Raising a lower bound with T1 and T2 operators, a few at a time: 3 electrons in 4 orbitals of Al₃ as a flat ring with equal angles and spacing 3.35 Å

Al₃, as a flat ring with equal angles and spacing 3.35 Å. We keep 3 electrons in 4 delocalized ROHF/cc-pVDZ orbitals of the doublet, named by their main parts, and freeze the other 36. Filled in the mean field: 1 = s(Al1). Half filled: 2 = σ(Al1–Al2–Al3). Empty: 3 = p(Al1) + σ*(Al1–Al2), 4 = p(Al1) − σ*(Al1–Al2).

Let a_p and b_p remove an up and a down electron from orbital p, and E_pq = a_p†a_q + b_p†b_q. Then H = Σ h_pq E_pq + ½ Σ (pq|rs) (E_pq E_rs − δ_qr E_ps) is defined by these rounded integrals, with h_pq = h_qp and (pq|rs) = (qp|rs) = (rs|pq). Any others are set to zero. That can drop small repulsion integrals, apart from their mean field, which we add to h. With that and the rounding, this H is only a model of the active space. Energies are in millihartree.
h11 = −954, h22 = −611, h33 = −681, h44 = −495, h12 = 1, h13 = −14, h14 = 33, h23 = −31, h24 = 74, h34 = −61
(11|11) = 344, (11|22) = 211, (11|33) = 300, (11|44) = 231, (22|22) = 218, (22|33) = 198, (22|44) = 213, (33|33) = 289, (33|44) = 216, (44|44) = 246
(12|12) = 31, (13|13) = 63, (14|14) = 30, (23|23) = 16, (24|24) = 42, (34|34) = 25
(11|12) = −19, (11|13) = 6, (11|14) = −15, (11|23) = 19, (11|24) = −47, (11|34) = 37, (22|12) = 17, (22|13) = 5, (22|14) = −12, (22|34) = −8, (33|12) = −13, (33|13) = 8, (33|14) = −13, (33|23) = 15, (33|24) = −30, (33|34) = 32, (44|12) = 10, (44|13) = −3, (44|14) = −11, (44|23) = −11, (44|24) = 14, (44|34) = −5
(12|13) = 8, (12|14) = −19, (12|23) = −5, (12|24) = 11, (12|34) = −14, (13|14) = 14, (13|23) = −5, (13|24) = −14, (13|34) = −2, (14|23) = −6, (23|24) = −17, (23|34) = 7, (24|34) = −22

E₀ is the lowest energy of this finite-basis H for 3 electrons with total spin 1/2. ⟨H⟩ is linear in the moments γ_pq = ⟨E_pq⟩ and Γ(pq|rs) = ⟨E_pq E_rs⟩ − δ_qr γ_ps, the spin-free one- and two-electron reduced density matrices (RDMs). As H is real, we can take the state to be real, with γ_pq = γ_qp and Γ(pq|rs) = Γ(rs|pq) = Γ(qp|sr). Minimizing ⟨H⟩ over all values of the moments that meet a chosen set of necessary conditions is a semidefinite program, and gives a lower bound (the variational 2-RDM method, or bootstrap).

Our operators are the excitations E_pq, the triplet excitations M_pq = √6 b_p†a_q, the singlet pairs S_pq = b_q a_p + b_p a_q, the triplet pairs T_pq = √6 a_q a_p, the hole pairs S† and T†, and c_p = √2 a_p and c†. The square roots only clear fractions. Averaging a state over all directions of its spin leaves γ and Γ unchanged, so we always do so, for trial states too. Then γ and Γ determine the averages of our operators' products, through ⟨a_p†a_q⟩ = γ_pq/2, ⟨a_p†b_r†b_s a_q⟩ = [2Γ(pq|rs) + Γ(ps|rq)]/6 and ⟨a_p†a_r†a_s a_q⟩ = [Γ(pq|rs) − Γ(ps|rq)]/6, and the same with a and b exchanged.

The N-representability conditions that we impose are:
- Sum rules, two for the number of electrons and one for the total spin: Σ γ_pp = 3, Σ_r Γ(pq|rr) = 2γ_pq and Σ Γ(pq|qp) = 0.
- The square O†O has ⟨O†O⟩ ≥ 0 for every real combination O of the operators in a chosen basis, so that their moment matrix ⟨A†B⟩ is positive semidefinite. It has a block for each type of operator, and the constant 1 counts as type E. Complete blocks give the P (S, T), Q (S†, T†) and G (E, M) conditions.

For a cubic operator O, the three-body terms cancel in the anticommutator {O†, O} = O†O + OO†, which we take as its square. So ⟨{O†, O}⟩ ≥ 0 is one more condition on the same moments (Erdahl). Cubic operators in the basis get blocks of their own, with entries ⟨{A†, B}⟩. The blocks Ec and Ma hold the products E_pq c_r (spin 1/2) and M_pq a_r (spin 3/2), and if complete they give the T2 condition. Sc and Ta hold S_pq c_r (spin 1/2) and T_pq a_r (spin 3/2), and give T1. Not all are independent, as S_pq c_r + S_qr c_p + S_rp c_q = 0. As in the T2′ condition, block Ec can also take linear operators L′ and L″, through ⟨(O + L′)†(O + L′) + (O + L″)(O + L″)†⟩ ≥ 0. We still write this as ⟨{O†, O}⟩, counting L′ and L″ among O's terms and marking them, as in c1′ and c1″.

This H is small enough to diagonalize, so we do that first. To make a trial state, we take the main kets of the exact lowest state, and optimize and round their amplitudes. This trial state, which we don't normalize, gives an upper bound. In its kets, pq creates the singlet pair a_p†b_q† + a_q†b_p†, pp creates a_p†b_p†, and a lone p creates a_p†.
ψ = 500|11 2⟩ − 66|33 2⟩ − 21|44 2⟩ − 15|22 4⟩ − 15|34 2⟩ − 14|33 1⟩ + 9|11 4⟩ − 9|34 1⟩ + 8|22 3⟩ − 8|23 1⟩ + 7|13 4⟩ + 6|24 1⟩ − 5|12 4⟩ − 5|22 1⟩ − 3|13 2⟩
Its energy is U ≈ −1796.456, and its correlation energy, counted from its first ket, is 12.5. The orbitals hold 1.95, 1.00, 0.04 and 0.01 electrons. By the gap we mean U minus the lower bound, and by a gain or loss a rise or fall of the lower bound. We also use E₀ to judge our progress and decide when to stop.

We start with every linear and quadratic operator in the basis. The bound is then −1797.737.

At each step we look for single operators or small groups that would rule out the current minimizer, and shortlist them, mainly by cheap estimates that use ψ. We try each candidate by solving again, and keep the one that raises the bound most per operator. Those that we show or work through are picked afterwards: the winner, and a sample that favours large gains and violations. Choices are made before rounding, and ties or very near ties are broken arbitrarily. Gains, losses and computed bounds follow from the rounded gaps, so a very small gain or loss shows as zero. Moments, matrix entries, weights and other diagnostics are each rounded from unrounded values, so they can disagree in the last digits, or show as zero when small. Numbers are computed in floating point unless they are called proved. Proved bounds are rounded outwards, and the windows between them come from the printed numbers, as do percentages. By the minimizer we mean the optimal moments, taken near their analytic centre if they aren't unique.

The dual solution is a certificate: it writes ⟨H⟩ as the bound plus nonnegative terms, such as weighted squares. A term's slack is its value in ψ, so the slacks add up to the gap and show where the bound, or ψ, falls short. In a tight certificate, an operator's square can therefore have a large weight only if the operator nearly annihilates ψ. A certificate's split into squares isn't unique, so squares that we quote in different places can come from different splits.

Step 1. The gap is 1.281. We try 26 candidates, and show 5.
Slack in each block or other part of the certificate, leaving out any that rounds to zero: E 0.40, M 0.32, S 0.16, S† 0.25, T 0.15.
The off-diagonal moments that lower the minimizer's energy most, relative to ψ, are γ23 = 0.018 (0.001 in ψ; coefficient −62 in ⟨H⟩, counting every term with this moment), Γ(11|24) = 0.046 (0.035 in ψ; coefficient −94 in ⟨H⟩) and Γ(13|13) = −0.266 (−0.257 in ψ; coefficient 63 in ⟨H⟩).
Gains from some candidates: E11c2 and E12c1 → 0.046; E21c1, E21c3, E23c1 and E24c3 → 0.041; E21c1, E21c3, E23c1, E24c3 and E33c3 → 0.067; S12c3 → 0.012; S12c3, S12c4, S23c1, S24c3 and S33c2 → 0.167.
A larger group can help where its members can't. So when progress is slow, we may also add many of a block's operators at once, and repeatedly drop those that the certificate needs least. Of the groups along the way that are small enough for one step (never over 14) and keep over 15% of the gain that the pruning starts with, we take the one that gains most per operator. Blocks that are hardly violated or lack fewer than four operators are left out. A dash means that the operators added gain too little to be worth pruning, or that pruning left no such group. In block Ec the pruning starts from only 64 of the missing operators.
block | lowest eigenvalue if complete | missing operators | gain from all | group left by pruning | its gain | per operator
Ec | −0.033 | 72 | 1.263 | E11c4, E14c1, E21c1, E21c2, E21c3, E21c4, E22c3, E22c4, E23c1, E24c3, E41c1, c4′, c3″, c4″ | 0.384 | 0.027
Ma | −0.015 | 24 | 0.582 | M11a3, M11a4, M12a3, M21a2, M21a4 | 0.132 | 0.026
Sc | −0.042 | 24 | 1.064 | S11c3, S12c3, S23c1, S24c3, S33c2, S33c4, S44c3 | 0.539 | 0.077
Ta | −0.00067 | 4 | 0.001 | – | – | –
We keep S11c3, S12c3, S23c1, S24c3, S33c2, S33c4 and S44c3.

If a square averages to −v at the minimizer, forcing it up to zero should raise the bound by about kv²/2, where k is its stiffness. A new operator often gains more than that, since it allows other squares too. One extra solve gives the stiffness of every square: 1/k = gᵀ(∇²Φ)⁻¹g, where g is the gradient of that average with respect to the independent moments, and Φ = −μ Σ log det is the interior-point solver's barrier, summed over the blocks and scalar inequalities, at the central path's point with μ = gap/200.

Step 2. The gap is 0.742. We try 24 candidates, and show 7.
(a) The minimizer has γ33 = 0.043 (0.039 in ψ) and Γ(12|23) = 0.055 (0.024 in ψ; coefficient −10 in ⟨H⟩). For A = S12c3, B = S12c4, C = S24c3 and D = S33c2,
⟨{A†, A}⟩ = 4 − 2γ11 − 2γ22 − 2γ33 + 2Γ(11|22) + Γ(11|33) + 2Γ(12|21) + Γ(22|33) = 0.0088
⟨{A†, B}⟩ = −2γ34 + Γ(11|34) + Γ(22|34) = −0.0120, ⟨{B†, B}⟩ = 4 − 2γ11 − 2γ22 − 2γ44 + 2Γ(11|22) + Γ(11|44) + 2Γ(12|21) + Γ(22|44) = 0.038
⟨{A†, C}⟩ = −2γ14 + 2Γ(12|24) + 2Γ(14|22) + Γ(14|33) = −0.073, ⟨{B†, C}⟩ = γ13 − Γ(12|23) − Γ(13|22) + Γ(14|43) = −0.053, ⟨{C†, C}⟩ = 4 − 2γ22 − 2γ33 − 2γ44 + Γ(22|33) + 2Γ(22|44) + 2Γ(24|42) + Γ(33|44) = 1.96
⟨{A†, D}⟩ = 2γ13 − 2Γ(12|23) − 2Γ(13|22) − 2Γ(13|33) = −0.106, ⟨{B†, D}⟩ = −2Γ(13|43) = −0.001, ⟨{C†, D}⟩ = 2γ34 − 2Γ(22|34) − 2Γ(23|42) − 2Γ(33|34) = 0.00, ⟨{D†, D}⟩ = 8 − 4γ22 − 8γ33 + 4Γ(22|33) + 4Γ(33|33) = 3.97
So O = A + 0.4B + 0.05C + 0.03D has ⟨{O†, O}⟩ = −0.0021, against 0.0055 in ψ.
Adding S12c4 would give the enlarged matrix the lowest eigenvalue −0.0069, whose eigenvector's square has stiffness 7900, which suggests a gain of 0.19. It gains 0.135.
(b) The minimizer has Γ(44|44) = 0.0068 (0.0034 in ψ) and Γ(33|44) = 0.008 (0.003 in ψ). For A = M43a4 and B = M32a4,
⟨{A†, A}⟩ = 3γ44 − Γ(33|44) − 2Γ(34|43) − 3Γ(44|44) = 0.00376
⟨{A†, B}⟩ = −3Γ(23|43) = 0.0167, ⟨{B†, B}⟩ = 3γ33 − 2Γ(22|33) + Γ(22|44) − Γ(23|32) − Γ(24|42) − 2Γ(33|44) − Γ(34|43) = 0.0675
So O = A − 0.25B has ⟨{O†, O}⟩ = −0.00037, against 0.0037 in ψ.
Adding M32a4 and M43a4 would give eigenvalue −0.00037 and stiffness 1800, so we expect less than 0.001. They gain 0.000.
Gains from other candidates: S14c3 → 0.059; S22c1 → 0.013; S24c1 → 0.061; S33c1 → 0.011; S34c1 → 0.024.
We keep S12c4. Since S12c4 takes an electron from the nearly empty orbital 4, and its adjoint puts an electron into the nearly full s(Al1), both nearly annihilate ψ, and its square averages to only 0.042 there. The new certificate has S12c4 in the square of S12c3 − 0.7 S11c3 − 0.61 S23c1 + 0.43 S12c4 + …, with weight 14, and its cross terms with S12c4 supply −32 of the coefficient −122 of γ34 in ⟨H⟩.

Step 3. The gap is 0.607. We try 23 candidates, and show 7.
Slack by part: E 0.11, M 0.17, S 0.15, S† 0.05, T 0.02, Sc 0.11.
Terms with most slack, taking at most one from each block: the square of S22 − 0.36 S24 − 0.14 S44 + 0.11 S13 + … with weight 23 has 0.13; the square of S12c3 − 0.7 S11c3 − 0.61 S23c1 + 0.43 S12c4 + … with weight 14 has 0.10; the square of M11 + 0.36 M24 − 0.31 M12 − 0.3 M44 + … with weight 21 has 0.10.
(a) The minimizer has γ33 = 0.044 (0.039 in ψ) and Γ(23|32) = −0.0195 (−0.0178 in ψ; coefficient 16 in ⟨H⟩). For A = S23c1, B = S24c1, C = S33c2 and D = S24c3,
⟨{A†, A}⟩ = 4 − 2γ11 − 2γ22 − 2γ33 + Γ(11|22) + Γ(11|33) + 2Γ(22|33) + 2Γ(23|32) = 0.00711
⟨{A†, B}⟩ = −2γ34 + Γ(11|34) + 2Γ(22|34) + 2Γ(23|42) = −0.01397, ⟨{B†, B}⟩ = 4 − 2γ11 − 2γ22 − 2γ44 + Γ(11|22) + Γ(11|44) + 2Γ(22|44) + 2Γ(24|42) = 0.0451
⟨{A†, C}⟩ = 2γ13 + 2Γ(12|23) − 2Γ(13|33) = 0.1005, ⟨{B†, C}⟩ = −2Γ(13|43) = −0.001, ⟨{C†, C}⟩ = 8 − 4γ22 − 8γ33 + 4Γ(22|33) + 4Γ(33|33) = 3.96
⟨{A†, D}⟩ = γ14 − Γ(12|24) + Γ(13|34) − Γ(14|22) = 0.0343, ⟨{B†, D}⟩ = −2γ13 + Γ(13|22) + Γ(13|44) = −0.005, ⟨{C†, D}⟩ = 2γ34 − 2Γ(22|34) − 2Γ(23|42) − 2Γ(33|34) = 0.00, ⟨{D†, D}⟩ = 4 − 2γ22 − 2γ33 − 2γ44 + Γ(22|33) + 2Γ(22|44) + 2Γ(24|42) + Γ(33|44) = 1.96
So O = A + 0.3B − 0.025C − 0.02D has ⟨{O†, O}⟩ = −0.00028, against 0.0040 in ψ.
Adding S24c1 would give eigenvalue −0.0017 and stiffness 2200, so we expect 0.003. It gains 0.005.
(b) The minimizer has γ33 = 0.044 (0.039 in ψ) and Γ(11|24) = 0.041 (0.035 in ψ; coefficient −94 in ⟨H⟩). For A = S14c3, B = S23c1 and C = S33c2,
⟨{A†, A}⟩ = 4 − 2γ11 − 2γ33 − 2γ44 + Γ(11|33) + 2Γ(11|44) + 2Γ(14|41) + Γ(33|44) = 0.0029
⟨{A†, B}⟩ = γ24 − Γ(11|24) − Γ(12|41) − Γ(23|34) − Γ(24|33) = −0.0070, ⟨{B†, B}⟩ = 4 − 2γ11 − 2γ22 − 2γ33 + Γ(11|22) + Γ(11|33) + 2Γ(22|33) + 2Γ(23|32) = 0.0071
⟨{A†, C}⟩ = −2Γ(12|43) − 2Γ(13|42) = 0.00, ⟨{B†, C}⟩ = 2γ13 + 2Γ(12|23) − 2Γ(13|33) = 0.10, ⟨{C†, C}⟩ = 8 − 4γ22 − 8γ33 + 4Γ(22|33) + 4Γ(33|33) = 3.96
So O = A + 0.9B − 0.02C has ⟨{O†, O}⟩ = −0.0060, against 0.0062 in ψ.
Adding S14c3 would give eigenvalue −0.0064 and stiffness 3100, so we expect 0.063. It gains 0.069.
Gains from other candidates: S11c2 → 0.014; S11c4 → 0.003; S22c3 → 0.052; S33c1 → 0.002; S44c1 → 0.006.
We keep S14c3. Since S14c3 takes an electron from the nearly empty orbital 4, and its adjoint puts an electron into the nearly full s(Al1), both nearly annihilate ψ, and its square averages to only 0.0046 there. The new certificate has S14c3 in the square of S12c3 − 0.64 S11c3 − 0.61 S23c1 − 0.44 S14c3 + …, with weight 15, and its cross terms with S14c3 supply −34 of the coefficient −94 of Γ(11|24) in ⟨H⟩.

Step 4. The gap is 0.538. We try 24 candidates, and show 10.
The minimizer has γ33 = 0.043 (0.039 in ψ) and Γ(23|42) = −0.0082 (−0.0050 in ψ; coefficient −34 in ⟨H⟩). For A = S23c1, B = S12c4, C = S14c2 and D = S33c2,
⟨{A†, A}⟩ = 4 − 2γ11 − 2γ22 − 2γ33 + Γ(11|22) + Γ(11|33) + 2Γ(22|33) + 2Γ(23|32) = 0.0074
⟨{A†, B}⟩ = γ34 + Γ(13|41) − Γ(22|34) − Γ(23|42) = 0.0081, ⟨{B†, B}⟩ = 4 − 2γ11 − 2γ22 − 2γ44 + 2Γ(11|22) + Γ(11|44) + 2Γ(12|21) + Γ(22|44) = 0.040
⟨{A†, C}⟩ = γ34 − Γ(11|34) − Γ(13|41) − Γ(22|34) − Γ(23|42) = 0.0098, ⟨{B†, C}⟩ = −2 + γ11 + γ22 + γ44 − Γ(11|22) − Γ(11|44) − Γ(12|21) − Γ(14|41) + Γ(24|42) = −0.0179, ⟨{C†, C}⟩ = 4 − 2γ11 − 2γ22 − 2γ44 + Γ(11|22) + 2Γ(11|44) + 2Γ(14|41) + Γ(22|44) = 0.038
⟨{A†, D}⟩ = 2γ13 + 2Γ(12|23) − 2Γ(13|33) = 0.090, ⟨{B†, D}⟩ = −2Γ(13|43) = 0.00, ⟨{C†, D}⟩ = 4Γ(13|43) = 0.00, ⟨{D†, D}⟩ = 8 − 4γ22 − 8γ33 + 4Γ(22|33) + 4Γ(33|33) = 3.97
So O = A − 0.4B − 0.4C − 0.02D has ⟨{O†, O}⟩ = −0.0022, against 0.0045 in ψ.
Adding S14c2 would give eigenvalue −0.0038 and stiffness 1700, so we expect 0.012. It gains 0.014.
Other candidates:
add | lowest eigenvector of the enlarged matrix | eigenvalue −v | eigenvector's square in ψ | k | kv²/2 | gain
M11a3, M11a4, M21a4 | 0.7 M11a4 − 0.6 M11a3 − 0.3 M21a4 | −0.00082 | 0.0043 | 10000 | 0.003 | 0.003
M32a4, M43a4 | M43a4 − 0.2 M32a4 | −0.0013 | 0.0035 | 1300 | 0.001 | 0.001
S13c4 | 0.6 S13c4 − 0.5 S14c3 − 0.4 S11c3 + 0.4 S12c3 + … | −0.0026 | 0.0028 | 3900 | 0.013 | 0.012
S14c2, S33c1, S44c1 | 0.8 S33c1 − 0.4 S12c4 − 0.3 S14c2 − 0.3 S14c3 + … | −0.0076 | 0.0037 | 2700 | 0.078 | 0.088
S22c1 | 0.9 S11c3 + 0.4 S22c1 − 0.1 S23c1 − 0.09 S24c3 + … | −0.0032 | 0.0014 | 3100 | 0.016 | 0.034
S22c3 | 0.8 S11c3 + 0.4 S22c3 − 0.3 S12c3 − 0.2 S12c4 + … | −0.0049 | 0.0014 | 1400 | 0.017 | 0.033
S24c1 | 0.8 S23c1 + 0.4 S24c1 − 0.4 S11c3 − 0.3 S12c3 + … | −0.0045 | 0.0044 | 1200 | 0.012 | 0.014
S24c1, S33c1, S44c1 | 0.8 S33c1 + 0.4 S24c1 − 0.2 S14c3 − 0.2 S44c1 + … | −0.0092 | 0.0041 | 990 | 0.042 | 0.088
S34c1 | 0.7 S14c3 + 0.5 S11c3 − 0.4 S12c3 + 0.4 S34c1 + … | −0.0015 | 0.0012 | 12000 | 0.014 | 0.012
We keep S22c1, which takes three electrons from s(Al1) and σ(Al1–Al2–Al3). The new certificate has S22c1 in the square of S11c3 − 0.56 S12c3 + 0.29 S22c1 − 0.19 S12c4 + …, with weight 14, and its cross terms with S22c1 supply −9.5 of the coefficient −62 of γ23 in ⟨H⟩.

Step 5. The gap is 0.504. We try 24 candidates, and show 9.
(a) The minimizer has γ33 = 0.044 (0.039 in ψ) and γ44 = 0.0107 (0.0086 in ψ). For A = S14c3, B = S13c4 and C = S24c3,
⟨{A†, A}⟩ = 4 − 2γ11 − 2γ33 − 2γ44 + Γ(11|33) + 2Γ(11|44) + 2Γ(14|41) + Γ(33|44) = 0.0019
⟨{A†, B}⟩ = −2 + γ11 + γ33 + γ44 − Γ(11|33) − Γ(11|44) − Γ(13|31) − Γ(14|41) + Γ(34|43) = 0.0034, ⟨{B†, B}⟩ = 4 − 2γ11 − 2γ33 − 2γ44 + 2Γ(11|33) + Γ(11|44) + 2Γ(13|31) + Γ(33|44) = 0.0038
⟨{A†, C}⟩ = −2γ12 + Γ(12|33) + 2Γ(12|44) + 2Γ(14|42) = −0.028, ⟨{B†, C}⟩ = γ12 − Γ(12|33) − Γ(12|44) − Γ(13|32) − Γ(14|42) = 0.014, ⟨{C†, C}⟩ = 4 − 2γ22 − 2γ33 − 2γ44 + Γ(22|33) + 2Γ(22|44) + 2Γ(24|42) + Γ(33|44) = 1.96
So O = A − 0.7B + 0.02C has ⟨{O†, O}⟩ = −0.0017, against 0.0074 in ψ.
Adding S13c4 would give eigenvalue −0.0022 and stiffness 4000, so we expect 0.010. It gains 0.010.
(b) The minimizer has γ33 = 0.044 (0.039 in ψ). For A = S33c1, B = S12c4, C = S14c2 and D = S44c1,
⟨{A†, A}⟩ = 8 − 4γ11 − 8γ33 + 4Γ(11|33) + 4Γ(33|33) = 0.0167
⟨{A†, B}⟩ = −2Γ(23|43) = 0.0112, ⟨{B†, B}⟩ = 4 − 2γ11 − 2γ22 − 2γ44 + 2Γ(11|22) + Γ(11|44) + 2Γ(12|21) + Γ(22|44) = 0.040
⟨{A†, C}⟩ = −2Γ(23|43) = 0.0112, ⟨{B†, C}⟩ = −2 + γ11 + γ22 + γ44 − Γ(11|22) − Γ(11|44) − Γ(12|21) − Γ(14|41) + Γ(24|42) = −0.018, ⟨{C†, C}⟩ = 4 − 2γ11 − 2γ22 − 2γ44 + Γ(11|22) + 2Γ(11|44) + 2Γ(14|41) + Γ(22|44) = 0.038
⟨{A†, D}⟩ = 4Γ(34|34) = 0.046, ⟨{B†, D}⟩ = 2γ24 − 2Γ(11|24) − 2Γ(12|41) − 2Γ(24|44) = 0.001, ⟨{C†, D}⟩ = 2γ24 + 2Γ(12|41) − 2Γ(24|44) = 0.000, ⟨{D†, D}⟩ = 8 − 4γ11 − 8γ44 + 4Γ(11|44) + 4Γ(44|44) = 0.140
So O = A − 0.4B − 0.4C − 0.3D has ⟨{O†, O}⟩ = −0.0093, against 0.0058 in ψ.
Adding S14c2, S33c1 and S44c1 would give eigenvalue −0.0088 and stiffness 1600, so we expect 0.062. They gain 0.108, and separately they gain 0.022, 0.020 and 0.020.
Gains from other candidates: M11a3, M11a4 and M21a4 → 0.001; M23a4, M32a4 and M43a4 → 0.002; S14c2 → 0.022; S22c3 → 0.035; S24c1 → 0.022; S24c1, S33c1 and S44c1 → 0.108; S44c1 → 0.020.
We keep S14c2, S33c1 and S44c1.

Step 6. The gap is 0.396. We try 18 candidates, and show 7.
Terms with most slack: the square of S22 − 0.93 S24 + 0.73 S34 + 0.59 S13 + … with weight 13 has 0.07; the square of S12c3 + 0.59 S12c4 − 0.52 S11c3 − 0.48 S23c1 + … with weight 16 has 0.06.
add | eigenvector | −v | in ψ | k | kv²/2 | gain
M11a3, M11a4, M21a4 | 0.7 M11a4 − 0.6 M11a3 − 0.3 M21a4 | −0.00033 | 0.0044 | 7900 | <0.001 | 0.000
S11c2 | 0.6 S33c1 − 0.5 S12c3 − 0.4 S12c4 + 0.03 S11c2 + … | −0.0019 | 0.0016 | 11000 | 0.020 | 0.032
S11c2, S11c4, S22c4 | 0.7 S11c4 − 0.4 S12c3 + 0.4 S22c4 + 0.3 S23c1 + … | −0.0059 | 0.0021 | 1300 | 0.023 | 0.071
S11c4, S22c4 | 0.8 S11c4 − 0.4 S12c3 + 0.3 S22c4 + 0.3 S23c1 + … | −0.0054 | 0.0025 | 1300 | 0.019 | 0.026
S11c4, S22c4, S44c2 | 0.8 S11c4 − 0.3 S12c3 + 0.3 S23c1 + 0.3 S22c4 + … | −0.0067 | 0.0015 | 1700 | 0.038 | 0.079
S13c4 | 0.5 S23c1 + 0.4 S13c4 + 0.4 S14c3 − 0.4 S12c3 + … | −0.00034 | 0.0013 | 6700 | <0.001 | 0.000
S22c3 | 0.7 S11c3 + 0.5 S22c3 − 0.4 S12c4 − 0.3 S12c3 + … | −0.0035 | 0.00072 | 1900 | 0.012 | 0.030
We keep S11c2, which takes three electrons from s(Al1) and σ(Al1–Al2–Al3).

Step 7. The gap is 0.364. We try 16 candidates, and show 8.
add | eigenvector | −v | in ψ | k | kv²/2 | gain
M11a3, M11a4, M21a4 | 0.7 M11a4 − 0.6 M11a3 − 0.3 M21a4 | −0.00054 | 0.0044 | 8200 | 0.001 | 0.002
S11c4 | 0.7 S11c4 + 0.5 S23c1 − 0.3 S11c3 − 0.3 S12c3 + … | −0.0031 | 0.0036 | 1900 | 0.009 | 0.015
S11c4, S22c4 | 0.7 S11c4 − 0.4 S12c3 + 0.4 S23c1 + 0.4 S22c4 + … | −0.0060 | 0.0023 | 1300 | 0.023 | 0.039
S11c4, S22c4, S44c2 | 0.8 S11c4 + 0.4 S23c1 − 0.4 S12c3 + 0.3 S22c4 + … | −0.0072 | 0.0015 | 1700 | 0.044 | 0.097
S11c4, S44c2 | 0.8 S11c4 + 0.4 S23c1 − 0.3 S12c3 − 0.2 S11c3 + … | −0.0057 | 0.0019 | 2000 | 0.032 | 0.051
S22c3 | 0.7 S11c3 + 0.5 S22c3 − 0.3 S12c4 − 0.2 S12c3 + … | −0.0030 | 0.00086 | 1800 | 0.008 | 0.019
S22c4 | 0.7 S12c3 − 0.4 S23c1 + 0.3 S12c4 − 0.2 S22c4 + … | −0.00069 | 0.0018 | 8200 | 0.002 | 0.009
S34c2 | 0.6 S33c1 − 0.5 S11c3 − 0.4 S22c1 − 0.023 S34c2 + … | −0.00056 | 0.0015 | 24000 | 0.004 | 0.009
We keep S11c4, S22c4 and S44c2.

Step 8. The gap is 0.267. We try 7 candidates, and show 5.
Slack by part: E 0.015, M 0.070, S 0.040, Sc 0.142.
add | eigenvector | −v | in ψ | k | kv²/2 | gain
S13c4 | 0.6 S13c4 − 0.5 S33c1 + 0.5 S12c3 − 0.3 S11c4 + … | −0.0011 | 0.0015 | 14000 | 0.008 | 0.017
S22c3 | 0.6 S11c3 + 0.4 S12c3 − 0.4 S23c1 + 0.4 S22c3 + … | −0.0010 | 0.0022 | 4400 | 0.002 | 0.007
S23c4 | 0.8 S11c4 − 0.4 S11c3 − 0.3 S22c1 + 0.04 S23c4 + … | −0.0019 | 0.00078 | 15000 | 0.027 | 0.031
S34c1 | 0.5 S34c1 + 0.5 S33c1 − 0.5 S12c3 − 0.3 S12c4 + … | −0.0010 | 0.0014 | 23000 | 0.012 | 0.017
S34c2 | 0.8 S11c4 − 0.4 S11c3 − 0.3 S22c1 − 0.04 S34c2 + … | −0.0019 | 0.00079 | 15000 | 0.027 | 0.031
We keep S23c4.

Step 9. The gap is 0.236. We try 5 candidates.
As a check, we then solve for each operator not yet in block Sc, with these gains: S13c2 → 0.000; S13c4 → 0.012; S22c3 → 0.006; S24c1 → 0.000; S34c1 → 0.012; S34c2 → 0.000.
The best of these is also the best of our candidates. We keep S13c4. The new certificate has S13c4 in the square of S12c3 − 0.88 S33c1 + 0.78 S14c3 + 0.61 S13c4 + …, with weight 12, and its cross terms with S13c4 supply −14 of the coefficient −94 of Γ(11|24) in ⟨H⟩.

Step 10. The gap is 0.224. We try 3 candidates, and show 1.
Gains from some candidates: S22c3 → 0.007.
We again add many operators at once and prune them. In block Ec the pruning starts from only 64 of the missing operators.
block | lowest eigenvalue if complete | missing operators | gain from all | group left by pruning | its gain | per operator
Ec | −0.0050 | 72 | 0.206 | – | – | –
Ma | −0.0038 | 24 | 0.080 | M11a3, M11a4, M12a3, M12a4, M13a4, M21a2, M21a3, M21a4, M41a2, M41a4, M42a4, M43a4 | 0.071 | 0.0059
Sc | −0.0010 | 5 | 0.007 | – | – | –
We keep S22c3.

Step 11. The gap is 0.217. We try 3 candidates, and show 2.
Gains from some candidates: M11a3, M11a4, M21a2, M21a3 and M21a4 → 0.015; M11a3, M11a4, M21a2 and M21a4 → 0.000.
We again add many operators at once and prune them. In block Ec the pruning starts from only 64 of the missing operators.
block | lowest eigenvalue if complete | missing operators | gain from all | group left by pruning | its gain | per operator
Ec | −0.0046 | 72 | 0.199 | – | – | –
Ma | −0.0038 | 24 | 0.078 | M11a3, M11a4, M12a3, M12a4, M13a4, M21a2, M21a3, M21a4, M41a2, M41a4, M42a4, M43a4 | 0.069 | 0.0058
We keep M11a3, M11a4, M12a3, M12a4, M13a4, M21a2, M21a3, M21a4, M41a2, M41a4, M42a4 and M43a4.

Step 12. The gap is 0.148. We try 14 candidates, and show 6.
Terms with most slack: the square of S33c1 + 0.93 S11c4 − 0.68 S11c3 − 0.51 S13c4 + … with weight 7.9 has 0.038; the square of S24 − 0.62 S34 − 0.42 S14 − 0.35 S33 + … with weight 36 has 0.023; the square of M11a3 − 0.89 M11a4 + 0.49 M42a4 − 0.49 M43a4 + … with weight 14 has 0.021.
add | eigenvector | −v | in ψ | k | kv²/2 | gain
M22a3 | 0.6 M11a3 − 0.6 M11a4 + 0.3 M42a4 − 0.004 M22a3 + … | −0.000040 | 0.00056 | 1200000 | 0.001 | 0.001
M22a3, M41a3, M42a3 | 0.5 M11a3 − 0.5 M11a4 − 0.4 M43a4 + 0.4 M42a4 + … | −0.00029 | 0.00039 | 46000 | 0.002 | 0.005
M23a4 | 0.6 M11a3 − 0.5 M11a4 + 0.3 M42a4 − 0.002 M23a4 + … | −0.000010 | 0.00056 | 1200000 | <0.001 | 0.000
M31a3 | 0.6 M11a3 − 0.5 M11a4 − 0.3 M43a4 + 0.07 M31a3 + … | −0.000028 | 0.00057 | 670000 | <0.001 | 0.000
M41a3, M42a3 | 0.6 M11a3 − 0.5 M11a4 − 0.4 M43a4 + 0.4 M42a4 + … | −0.00014 | 0.00049 | 160000 | 0.002 | 0.003
M42a3 | 0.6 M11a3 − 0.5 M11a4 − 0.3 M43a4 − 0.04 M42a3 + … | −0.000087 | 0.00050 | 720000 | 0.003 | 0.002
We keep M42a3.

At step 12 we also tried adding many operators at once and pruning them, but got no better small group. With 33 operators added, the bound is −1796.602 and the gap is 0.146. We stop here, after trying two more steps and undoing them, because they gain little per operator. The first one's best candidate, M22a3 and M41a3, would gain 0.003, which is only 0.0015 per operator. Adding many operators at once and pruning them gives no better small group.

To judge what completing one block would gain, we can add up kv²/2 over the negative eigenvectors that it would have at the last minimizer:
block | lowest eigenvalue | Σ kv²/2 | gain
Ec | −0.0032 | 0.15 | 0.128
Ma | −0.00054 | 0.002 | 0.007
Sc | 0 | 0 | 0.000
Ta | 0.0023 | 0 | 0.000
Completing every cubic block would leave a gap of 0.018.

To see which of the first 11 choices still matter, we take each out of the final basis in turn:
operators | gain when added | loss if removed now
S11c3, S12c3, S23c1, S24c3, S33c2, S33c4, S44c3 | 0.539 | 0.706
S12c4 | 0.135 | 0.062
S14c3 | 0.069 | 0.073
S22c1 | 0.034 | 0.023
S14c2, S33c1, S44c1 | 0.108 | 0.139
S11c2 | 0.032 | 0.019
S11c4, S22c4, S44c2 | 0.097 | 0.061
S23c4 | 0.031 | 0.030
S13c4 | 0.012 | 0.012
S22c3 | 0.007 | 0.005
M11a3, M11a4, M12a3, M12a4, M13a4, M21a2, M21a3, M21a4, M41a2, M41a4, M42a4, M43a4 | 0.069 | 0.071

A cheaper search takes the candidate with the highest score per operator at each step, without trying the others. Let −v be the lowest eigenvalue that the candidate's block would have at the minimizer, and s the average in ψ of that eigenvector's square. To offset the factors √6, we divide the violations in blocks Ma and Ta by 1.5 before comparing them. From the same start, each score picks up to 13 operators, and stops sooner if it finds no candidate that fits. These are its picks, and the gap after each:
By the violation v: S12c3 → 1.269; S23c1 and S34c1 → 1.194; S33c1 → 1.145; S33c2 → 1.093; S11c3, S12c4 and S24c3 → 0.817; S33c4 and S44c3 → 0.577; S22c3 → 0.534; S24c1 → 0.494; S44c1 → 0.442.
By the relative violation v/(v + s): S12c3 → 1.269; S12c4 → 1.254; S24c3 → 1.229; S13c2 → 1.191; S14c3 → 1.098; S33c1 → 1.035; S33c2 → 0.952; S11c3 → 0.741; S11c4 → 0.640; S44c3 → 0.548; S22c1 → 0.511; S22c3 → 0.475; S33c4 → 0.444.
By their product v²/(v + s): S12c3, S12c4 and S24c3 → 1.229; S11c3, S23c1 and S33c2 → 0.882; S33c4 and S44c3 → 0.607; S22c3 → 0.555; S14c3 → 0.505; S22c1 → 0.469; S24c1 → 0.453; S33c1 → 0.411.
By the estimate kv²/2, capped at gap × v/(v + s): S11c3, S12c3, S12c4 and S24c3 → 1.140; S11c4 → 1.019; S23c1 and S33c2 → 0.770; S44c3 → 0.652; S14c3 → 0.574; S22c3 and S33c4 → 0.493; S44c1 → 0.470; S44c2 → 0.449.
The search above, which also added many operators at once and pruned them, left 0.396 after 13 operators.

The sum-of-squares certificate for the conditions that we chose, rounded to rational numbers and verified in exact arithmetic, proves E₀ ≥ −1796.602. These are some of its main squares:
weight | operator | slack
96 | E13 + 0.13 E31 − 0.09 E24 − 0.05 E42 + … | 0.015
27 | S11c4 + 0.14 S22c4 + 0.14 S33c1 + 0.13 S33c4 + … | 0.018
18 | S14c3 − 0.63 S12c3 + 0.44 S23c1 + 0.34 S11c3 + … | 0.012
13 | M11a3 − 0.89 M11a4 − 0.53 M43a4 + 0.5 M42a4 + … | 0.017
12 | S11c3 − 0.65 S12c3 + 0.37 S22c1 − 0.13 S12c4 + … | 0.013
11 | S33c1 − 0.53 S12c4 − 0.48 S12c3 − 0.45 S13c4 + … | 0.027
To see why E13 and E31 go together, note that E13|33 2⟩ = E31|11 2⟩. These kets have amplitudes −66 and 500 in ψ, so they cancel in E13 + 0.13 E31. Its square averages to 0.0049 in ψ, against 0.039 for E13 alone.
Note that (S11c4)†|33 2⟩ = (S33c4)†|11 2⟩. These kets have amplitudes −66 and 500 in ψ, so they cancel in the adjoint of S11c4 + 0.13 S33c4. Its square averages to 0.014 in ψ, against 0.15 for S11c4 alone.

With the trial state, we have proved −1796.602 ≤ E₀ ≤ −1796.456, a window of 0.146, or 1.2% of ψ's correlation energy. Our earlier diagonalization gave E₀ ≈ −1796.473, so the lower bound is off by 0.129 and the upper by 0.017.